Anharmonic zero-point energy of HPF⁻

In dimensionless normal coordinates q ∈ ℝ³, without rotational and Coriolis terms, model HPF⁻ by H = Σωᵢ(pᵢ² + qᵢ²)/2 + V₃ + V₄ + 0.6Σqᵢ⁶, with pᵢ = −i∂ᵢ. In cm⁻¹, ω₁ = 2204 (P–H stretch), ω₂ = 893 (bend) and ω₃ = 602 (P–F stretch), and

V₃ = −250q₁³ + 136q₁q₂² − 62q₁q₂q₃ − 26q₂³ − 28q₂²q₃ − 39q₃³,
V₄ = 35q₁⁴ − 87q₁²q₂² + 26q₁²q₂q₃ − 1.6q₁²q₃² + 6q₂⁴ + 2.8q₂²q₃² + 3.6q₃⁴.

These are the leading terms, rounded, of a fit to B3LYP/def2-TZVPPD gradients, and the sextic wall is added by hand. Bound the lowest eigenvalue E. All claims are about this model, not about experiment.

Bounds, including any figure marked "at least", are rounded outwards (lower ones down, upper ones up), and the threshold for t is rounded up. Widths and percentages come from the printed numbers.

The wall is needed. Without it, the potential along q = t(1, 1, 0) is 1548.5t² − 140t³ − 46t⁴, negative beyond t = 4.48, so a wave packet moved out there has arbitrarily low energy.

The harmonic ground state has energy 1849.5, plus ¾(35 + 6 + 3.6) + ¼(−87 − 1.6 + 2.8) = 12 from V₄ and 3.375 from the wall. So E ≤ 1864.875. At second order, V₃'s mean slopes lower this by 307²/4408 + 39²/1786 + 72.5²/1204 = 26.60, and its three-quantum states by 9.28 (7.09 from q₁³). The result, 1829.00, is no bound.

For polynomials Wᵢ(q), ‖(∂ᵢ + Wᵢ)ψ‖² ≥ 0 says that pᵢ² ≥ ∂ᵢWᵢ − Wᵢ². So E ≥ L if the potential plus Σωᵢ(∂ᵢWᵢ − Wᵢ²)/2 − L is a sum of squares. A semidefinite program finds W and a Gram matrix of size 20, which are then made exact and checked. The slack is the distance from L to the best upper bound, 1830.89, relative to the 34.0 by which the harmonic state lies above that.

terms in Wᵢ | coefficients | L | slack | time
linear | 12 | 1120.0 | 2090% | 100 ms
linear, and qᵢ², qᵢ³ | 18 | 1688.1 | 420% | 90 ms
any quadratic (without qᵢ³) | 30 | 1373.6 | 1340% | 100 ms
cubic in qᵢ and one other mode | 48 | 1811.4 | 57% | 100 ms
any cubic | 60 | 1826.5 | 13% | 200 ms

Ritz's method gives E ≤ 1839.17 with up to 2 quanta (10 states), 1830.99 with up to 4 quanta (35 states), 1830.90 with up to 6 quanta (84 states) and 1830.89 with up to 14 quanta (680 states).

The last certificate's largest terms are

W₁ ≈ 0.994q₁ − 0.111q₁² − 0.096 + 0.028q₂² − 0.02q₁q₂²
W₂ ≈ 0.99q₂ + 0.08q₁q₂ − 0.047q₁²q₂ − 0.031 − 0.028q₂²
W₃ ≈ 1.003q₃ − 0.079 − 0.063q₃² − 0.023q₁q₂ − 0.013q₂²

To first order, −250q₁³ calls for 3·(−250)/6612 = −0.11 as the coefficient of q₁² in W₁; the optimum has −0.11. The dual program is a relaxation: it minimizes the energy over moments of q that obey just these inequalities. The next table gives the fall in L when one Wᵢ alone is kept linear, and uncertified moments for linear W / cubic W / the best Ritz state.

mode | loss | ⟨q⟩ | ⟨q²⟩ | ⟨q⁴⟩
1 (2204) | 380 | 0.118 / 0.141 / 0.137 | 0.904 / 0.545 / 0.537 | 25.40 / 0.77 / 0.90
2 (893) | 24 | 0.042 / 0.045 / 0.044 | 0.923 / 0.513 / 0.511 | 21.45 / 0.80 / 0.78
3 (602) | 25 | 0.059 / 0.117 / 0.114 | 0.660 / 0.517 / 0.512 | 4.24 / 0.80 / 0.79

Of the first row's slack, the second row (one-mode terms) removes 80%, and the fourth (those and pairs of modes) 97%. For this model of HPF⁻, 1826.5 ≤ E ≤ 1830.89, a width of 0.24% of E. The harmonic value 1849.5 is too high by at least 18, and the second-order one is not excluded. With the wall raised from 0.6, the same methods give [1832.0, 1838.6] (width 6.6) at 1.8 and [1847, 1862] (width 15) at 6.

Gaps and ratios use the printed bounds unless stated. Intermediate decimals and uncertified values are each rounded from full precision. The final lower bound is the row 'any cubic', and needs its whole certificate, not just the terms printed.